Building a superpotential for an attractive power law, one function at a time

In the continuum in three dimensions, H = −∇² + V(r) (ħ = 1, mass ½), with V(r) = −1/r^(2/3). Bound the lowest level E with ℓ = 3 and with ℓ = 6 by factorizing H. Errors are relative to the binding energy.

Bounds are rounded outwards (lower ones down, upper ones up). Errors come from the printed numbers, unless stated otherwise.

For ℓ = 3 and any φ(r), let A = d/dr − 4/r + φ. On reduced radial functions H = A†A + L, where L = V + φ′ + 8φ/r − φ², so E ≥ inf L (Barta), as A†A ≥ 0. If the solution of Au = 0 has a finite norm and energy, it gives the upper bound ⟨L⟩. Maximizing inf L is a convex problem. Of 28 candidate terms, each step adds the one that does best and can be rounded and proved in interval arithmetic, with near ties going to the shorter formula. A few of the others, picked by rank, are compared with it, using unrounded and uncertified optima. The tables give each step's bounds, L at a few radii, and the time to round and prove the lower bound. Errors are measured from the middle of the node count's interval.

1. Alone, a constant leaves an error of 2.1%. Using 1/(50 + r) instead would make it 2.7 times as large, and using 1/r^(1/3) instead would make it 3.3 times as large. With φ = 0.22, L = 1.76/r − 1/r^(2/3) − 0.0484 ≥ −0.0963, tightest at r ≈ 18. Here u = r⁴ exp(−0.22r).
2. Adding 1/(10 + r) removes 97% of the error. That gain would be 97% as large with r/√(400 + r²), 93% with r e^(−0.0004r²) and under 1% with 1/r. With φ = 0.267 − 1.468/(10 + r), L = 2.136/r − 1/r^(2/3) − 0.071289 − 11.744/(r(10 + r)) + 0.783912/(10 + r) − 0.687024/(10 + r)² ≥ −0.09442, tightest at r ≈ 8.0 and 21. Here u = r⁴ (10 + r)^(1.468) exp(−0.267r).
3. Adding e^(−0.1r) removes 89% of the error. That gain would be 97% as large with r e^(−0.05r), 77% with r e^(−0.0025r²) and 8.1% with 1/r^(1/3). With φ = 0.2766 − 1.871/(10 + r) + 0.0293e^(−0.1r), L = 2.2128/r − 1/r^(2/3) − 0.07650756 + 0.2344e^(−0.1r)/r − 0.01913876e^(−0.1r) − 0.00085849e^(−0.2r) − 14.968/(r(10 + r)) + 1.0350372/(10 + r) + 0.1096406e^(−0.1r)/(10 + r) − 1.629641/(10 + r)² ≥ −0.0943705, tightest at r ≈ 14 and 25.
4. Adding r/√(25 + r²) removes 72% of the error. That gain would be 96% as large with 1/(5 + r). With φ = 0.27 − 1.9/(10 + r) + 0.03298e^(−0.1r) + 0.007265r/√(25 + r²), φ′ = 1.9/(10 + r)² − 0.003298e^(−0.1r) + 0.181625/(25 + r²)^(3/2) and L ≥ −0.0943661, tightest at r ≈ 18 and 29.

A validated node count gives −0.0943643563 < E < −0.0943643562.
step | lower | error | upper | error | L(8) | L(14) | L(20) | L(27) | L(40) | time
1 | −0.0963 | 2.1% | −0.09421 | 0.16% | −0.0784 | −0.0948 | −0.0961 | −0.0943 | −0.0899 | 9 ms
2 | −0.09442 | 0.059% | −0.09436405 | 0.00032% | −0.094414 | −0.094353 | −0.094416 | −0.094360 | −0.093856 | 40 ms
3 | −0.0943705 | 0.0065% | −0.094364341 | 0.000016% | −0.094250 | −0.0943702 | −0.0943697 | −0.0943700 | −0.0943248 | 80 ms
4 | −0.0943661 | 0.0018% | −0.0943643543 | 2.1×10⁻⁶% | −0.0943594 | −0.0943648 | −0.0943658 | −0.0943659 | −0.0943441 | 0.1 s

Refitting without one term multiplies the final unrounded error by 920 (a constant), 120 (1/(10 + r)), 22 (e^(−0.1r)) and 3.6 (r/√(25 + r²)). At step 4 the dual optimum (uncertified), the lowest-energy distribution that these terms can't rule out, puts probabilities 0.077, 0.617 and 0.306 at r ≈ 9.17, 17.4 and 29.3. Its ⟨r⟩ ≈ 20.4 and ⟨V⟩ ≈ −0.142 compare with the true 20.4 and −0.142.

For ℓ = 6, L = V + φ′ + 14φ/r − φ².

1. Alone, a constant leaves an error of 1.1%. Using 1/(200 + r) instead would make it 2.1 times as large, and using e^(−0.005r) instead would make it 2.4 times as large. With φ = 0.166, L = 2.324/r − 1/r^(2/3) − 0.027556 ≥ −0.05499, tightest at r ≈ 42. Here u = r⁷ exp(−0.166r).
2. Adding r/√(2500 + r²) removes 97% of the error. That gain would be 98% as large with 1/(20 + r). With φ = 0.1204 + 0.0675r/√(2500 + r²), L = 1.6856/r − 1/r^(2/3) − 0.01449616 + 1.0125/√(2500 + r²) − 0.016254r/√(2500 + r²) − 0.00455625r²/(2500 + r²) − 0.0675r²/(2500 + r²)^(3/2) ≥ −0.054396, tightest at r ≈ 31 and 51. Here u = r⁷ exp(−0.1204r − 0.0675√(2500 + r²)).
3. Adding 1/(50 + r) removes 28% of the error. That gain would be 69% as large with e^(−0.005r). With φ = 0.16 + 0.0407r/√(2500 + r²) − 2.049/(50 + r), L = 2.24/r − 1/r^(2/3) − 0.0256 + 0.6105/√(2500 + r²) − 0.013024r/√(2500 + r²) − 28.686/(r(50 + r)) + 0.65568/(50 + r) − 0.00165649r²/(2500 + r²) + 0.1667886r/((50 + r)√(2500 + r²)) − 2.149401/(50 + r)² − 0.0407r²/(2500 + r²)^(3/2) ≥ −0.054391, tightest at r ≈ 34 and 55.

A validated node count gives −0.0543780594 < E < −0.0543780593.
step | lower | error | upper | error | L(20) | L(34) | L(44) | L(56) | L(80) | time
1 | −0.05499 | 1.1% | −0.054330 | 0.088% | −0.04708 | −0.05449 | −0.05497 | −0.05437 | −0.05237 | 10 ms
2 | −0.054396 | 0.033% | −0.05437791 | 0.00027% | −0.053973 | −0.054391 | −0.054389 | −0.054388 | −0.054129 | 50 ms
3 | −0.054391 | 0.024% | −0.054377966 | 0.00017% | −0.053831 | −0.054390 | −0.054385 | −0.054390 | −0.054289 | 80 ms

At step 3 the dual optimum (uncertified), the lowest-energy distribution that these terms can't rule out, puts probabilities 0.48 and 0.52 at r ≈ 33.8 and 55.5. Its ⟨r⟩ ≈ 45.1 and ⟨V⟩ ≈ −0.0817 compare with the true 45.1 and −0.0816.

These factorizations alone put the excitation energy between 0.039973 and 0.039989.